Density-matrix conditions for a C₁₂H₁₂ non-Kekulé diradical with one hexagon in the Hubbard model

The molecule is C₁₂H₁₂, with the SMILES [CH2]C(=C)C=C([CH2])c1ccccc1. Its 12 carbons, numbered in that order, have one π orbital each, and the 12 bonds are 1–2–3, 4–5–6, 7–8–9–10–11–12, 2–4, 5–7 and 7–12. The Hamiltonian is H = −t Σ hᵢⱼ + U Σ nᵢ↑nᵢ↓, where hᵢⱼ = Σσ (c†ᵢσ cⱼσ + h.c.) hops along a bond. Here t = 1 and U = 1.5, so energies are in units of t.

We bound E₀, the lowest energy of this finite lattice model with 12 π electrons and any spin, by minimizing ⟨H⟩ under conditions that every two-electron density matrix obeys. The dual solutions are verified in interval arithmetic.

Bounds are rounded outwards (lower ones down, upper ones up, after a tiny safety margin that can shift even round values). Gaps, gains and their percentages come from the printed numbers.

The Hückel levels are ±2.236, ±1.848, ±1.414, ±1, ±0.765 and 0 (twice), so 12 free electrons leave an open shell, with two in the two orbitals at 0. The best determinant found, with Sᶻ = 1, gives E₀ ≤ −10.4938 and a Lanczos vector of spin 1 over 853,776 determinants gives E₀ ≤ −10.8691, a correlation energy of 0.3753.

Averaged over spin rotations and the four permutations of the atoms that preserve H, the one- and two-electron density matrices have 2415 distinct entries, which fix ⟨H⟩ and are tied by ⟨Σnᵢ⟩ = 12 and ⟨c†c(Σnᵢ − 12)⟩ = 0. Condition D asks for ⟨A†A⟩ ≥ 0 for every combination A of products cc, which gives blocks of 78 singlet and 66 triplet pairs. Alone, it lets all 66 electron pairs take the ground state of two electrons with the one-body terms divided by 11. That energy is at least −0.3775 for a singlet and −0.3713 for a triplet, so E₀ ≥ 66×(−0.3775) = −24.9150. This puts 10.20 electrons in one orbital.

Q does the same for c†c†, and G for c†c less a constant, with 144 charge and 144 spin operators. T1 and T2 ask for ⟨A†A + AA†⟩ ≥ 0 with A made of ccc or of c†cc, in which three-electron terms cancel. Here their terms lie on at most two atoms or on one of the 15 connected triples. Symmetry splits the blocks further.

conditions | largest block | seconds | E₀ ≥ | gap/correlation energy
DQ | 49 | 8.0 | −12.126 | 335%
DG | 86 | 21 | −11.033 | 44%
DQG | 86 | 25 | −10.9988 | 35%
DQG + T1 | 96 | 29 | −10.9590 | 24%
DQG + T2 terms within a bond | 86 | 23 | −10.9988 | 35%
DQG + T2 terms on any two atoms | 240 | 35 | −10.9550 | 23%
DQG + T1 + T2 | 297 | 61 | −10.9207 | 14%

The optima found violate the missing conditions by these lowest eigenvalues, for A with a unit vector of coefficients over distinct products of spin orbitals.

optimum | Q (singlet, triplet) | G (charge, spin) | T1 (spin ½, 3/2) | T2 (spin ½, 3/2)
D | −4.7, −4.7 | −17, −51 | −3.6, −2.5 | −22, −21
DQ | imposed | −0.37, −0.36 | −0.078, −0.027 | −0.39, −0.28
DG | −0.038, −0.0054 | imposed | −0.035, −0.0099 | −0.051, −0.012
DQG | imposed | imposed | −0.0065, −0.0084 | −0.0099, −0.0095
DQG + T1 | imposed | imposed | imposed | −0.0068, −0.0068

A most violated T2 operator at the DQG optimum has 20%, 80% and 0% of its weight on one, two and three atoms. Of the 0.0781 that T1 and T2 gain together, T1 alone brings 51% and T2 within bonds 0%. Taking one block out of DQG lowers its unrounded bound by 0.227 for G's spin block, 0.078 for G's charge block, 0.025 for D's singlets and 0.025 for Q's singlets, and by under 0.001 for D's triplets or Q's triplets. Some of the uncertified optimal moments compare with the symmetry-averaged trial state's as follows.

moment | DQ | DQG | all five | trial state
⟨n₁↑n₁↓⟩ | 0.060 | 0.100 | 0.106 | 0.111
⟨n₂↑n₂↓⟩ | 0.109 | 0.195 | 0.203 | 0.205
⟨n₄↑n₄↓⟩ | 0.076 | 0.140 | 0.153 | 0.161
⟨n₅↑n₅↓⟩ | 0.104 | 0.188 | 0.199 | 0.203
⟨n₆↑n₆↓⟩ | 0.076 | 0.127 | 0.134 | 0.142
⟨h₁₂⟩ | 1.171 | 1.157 | 1.157 | 1.166
⟨h₂₄⟩ | 0.881 | 0.960 | 0.973 | 0.960
⟨h₄₅⟩ | 1.088 | 1.088 | 1.100 | 1.091
⟨h₅₆⟩ | 1.358 | 1.336 | 1.343 | 1.369
⟨h₅₇⟩ | 0.652 | 0.732 | 0.729 | 0.706
⟨S₁·S₂⟩ | −0.517 | −0.234 | −0.216 | −0.210
⟨S₂·S₄⟩ | −0.282 | −0.152 | −0.143 | −0.135
⟨S₄·S₅⟩ | −0.429 | −0.187 | −0.181 | −0.173
⟨S₅·S₆⟩ | −0.609 | −0.287 | −0.275 | −0.275
natural occupation 5 | 1.947 | 1.929 | 1.931 | 1.939
natural occupation 6 | 1.000 | 1.000 | 1.000 | 1.000
natural occupation 7 | 1.000 | 1.000 | 1.000 | 1.000
natural occupation 8 | 0.053 | 0.071 | 0.069 | 0.061

As U varies, the first three rungs give these lower bounds.

U | best determinant | trial spin | E₀ ≤ | DQ | DG | DQG | last gap/correlation energy
−4 | −29.234 | 0 | −30.767 | −264.001 | −31.391 | −31.267 | 33%
1 | −11.816 | 1 | −11.987 | −12.721 | −12.069 | −12.051 | 37%
2 | −9.211 | 1 | −9.853 | −11.626 | −10.110 | −10.062 | 33%
4 | −5.561 | 1 | −6.767 | −10.149 | −7.361 | −7.279 | 42%
8 | −2.942 | 1 | −3.836 | −8.343 | −4.583 | −4.512 | 76%
16 | −1.492 | 1 | −1.993 | −6.367 | −2.558 | −2.525 | 106%